The saturation field of a Heisenberg magnet on the infinite trellis lattice

Site i has spin sᵢ and spin vector Sᵢ (ħ = 1), for which its name also stands. Letters name the sites of a cell, subscripts give the cell's coordinates, and H is the sum of h over all translations. When −BΣᵢ Sᵢᶻ is added, the fully polarized state is a ground state exactly when B ≥ B*. Enclose B* for
  (a) h = a₀₀·a₁₀ + b₀₀·b₁₀ + a₀₀·b₀₀ + a₀₁·b₀₀ + a₁₁·b₀₀, with all spins 1
  (b) h = 3a₀₀·a₁₀ + 3b₀₀·b₁₀ + 3a₀₀·b₀₀ + a₀₁·b₀₀ + a₁₁·b₀₀, with all spins 3/2
  (c) h = a₀₀·a₁₀ + b₀₀·b₁₀ + 2a₀₀·b₀₀ + 4a₀₁·b₀₀ + 4a₁₁·b₀₀, with all spins 1/2
  (d) h = 4a₀₀·a₁₀ + 4b₀₀·b₁₀ + 3a₀₀·b₀₀ + a₀₁·b₀₀ + a₁₁·b₀₀, with all spins 5/2

Bounds are rounded outwards (lower ones down, upper ones up). Percentages come from the rounded numbers as printed.

(a) Put nᵢ = sᵢ − Sᵢᶻ ≥ 0 and let J be the couplings. Counted from the polarized state, the energy is Σ Jnᵢnⱼ + Σ (B − Σⱼ Jsⱼ)nᵢ plus the transverse exchange. With |A|² = A†A, that exchange is the cross part of W/2, where
  W = |a₀₀⁺ + b₀₀⁺|² + (1/4)|2b₀₀⁺ + 2b₁₀⁺ + a₁₁⁺|² + (1/4)|b₀₀⁺ + 2a₀₁⁺ + 2a₁₁⁺|² + translates.
The rest of W is Σ κᵢSᵢ⁻Sᵢ⁺, and Sᵢ⁻Sᵢ⁺ = nᵢ(2sᵢ + 1 − nᵢ) ≤ 2sᵢnᵢ. Both W and Σ Jnᵢnⱼ are nonnegative and can be dropped. So no number of flips lowers the energy once B ≥ Σⱼ Jsⱼ + κᵢsᵢ at every site:
site | Σⱼ Jsⱼ | κᵢ | field
a | 5 | 1 + 1/4 + 1 + 1 = 13/4 | 33/4
b | 5 | 1 + 1 + 1 + 1/4 = 13/4 | 33/4
So B* ≤ 33/4.

One magnon, made by Σ uᵢSᵢ⁻, lowers the energy if B < Σ Jsᵢsⱼ(uᵢ − uⱼ)²/Σ sᵢuᵢ². With u = (1, −1), changing sign from cell to cell along x,
  B* ≥ [4·2²]/[2·1²] = 8.

Hence 8 ≤ B* ≤ 8.25, a gap of 3.1% of the lower bound.

(b) Now
  W = (3/2)|a₀₀⁺ + a₁₀⁺|² + (3/2)|b₀₀⁺ + b₁₀⁺|² + 3|a₀₀⁺ + b₀₀⁺|² + (1/6)|3b₀₀⁺ + 3b₁₀⁺ + a₁₁⁺|² + (1/6)|b₀₀⁺ + 3a₀₁⁺ + 3a₁₁⁺|² + translates.
It is enough that B reach these fields:
site | Σⱼ Jsⱼ | κᵢ | field
a | 33/2 | 3/2 + 3/2 + 3 + 1/6 + 3/2 + 3/2 = 55/6 | 121/4
b | 33/2 | 3/2 + 3/2 + 3 + 3/2 + 3/2 + 1/6 = 55/6 | 121/4
So B* ≤ 121/4.

With u = (1, −1), changing sign from cell to cell along x,
  B* ≥ [(45/2)·2²]/[3·1²] = 30.

Hence 30 ≤ B* ≤ 30.25, a gap of 0.83% of the lower bound.

(c) Now
  W = 2|a₀₀⁺ + b₀₀⁺|² + |b₀₀⁺ + b₁₀⁺ + 2a₁₁⁺|² + |2b₀₀⁺ + a₀₁⁺ + a₁₁⁺|² + translates.
It is enough that B reach these fields:
site | Σⱼ Jsⱼ | κᵢ | field
a | 6 | 2 + 4 + 1 + 1 = 8 | 10
b | 6 | 2 + 1 + 1 + 4 = 8 | 10
So B* ≤ 10.

With u = (1, −1) in every cell,
  B* ≥ [(5/2)·2²]/[1²] = 10. The bounds meet, so B* = 10.

(d) Now
  W = (5/2)|a₀₀⁺ + a₁₀⁺|² + (5/2)|b₀₀⁺ + b₁₀⁺|² + 3|a₀₀⁺ + b₀₀⁺|² + (1/6)|3b₀₀⁺ + 3b₁₀⁺ + a₁₁⁺|² + (1/6)|b₀₀⁺ + 3a₀₁⁺ + 3a₁₁⁺|² + translates.
It is enough that B reach these fields:
site | Σⱼ Jsⱼ | κᵢ | field
a | 65/2 | 5/2 + 5/2 + 3 + 1/6 + 3/2 + 3/2 = 67/6 | 725/12
b | 65/2 | 5/2 + 5/2 + 3 + 3/2 + 3/2 + 1/6 = 67/6 | 725/12
So B* ≤ 725/12.

With u = (1, −1), changing sign from cell to cell along x,
  B* ≥ [75·2²]/[5·1²] = 60.

Hence 60 ≤ B* ≤ 60.4167, a gap of 0.69% of the lower bound.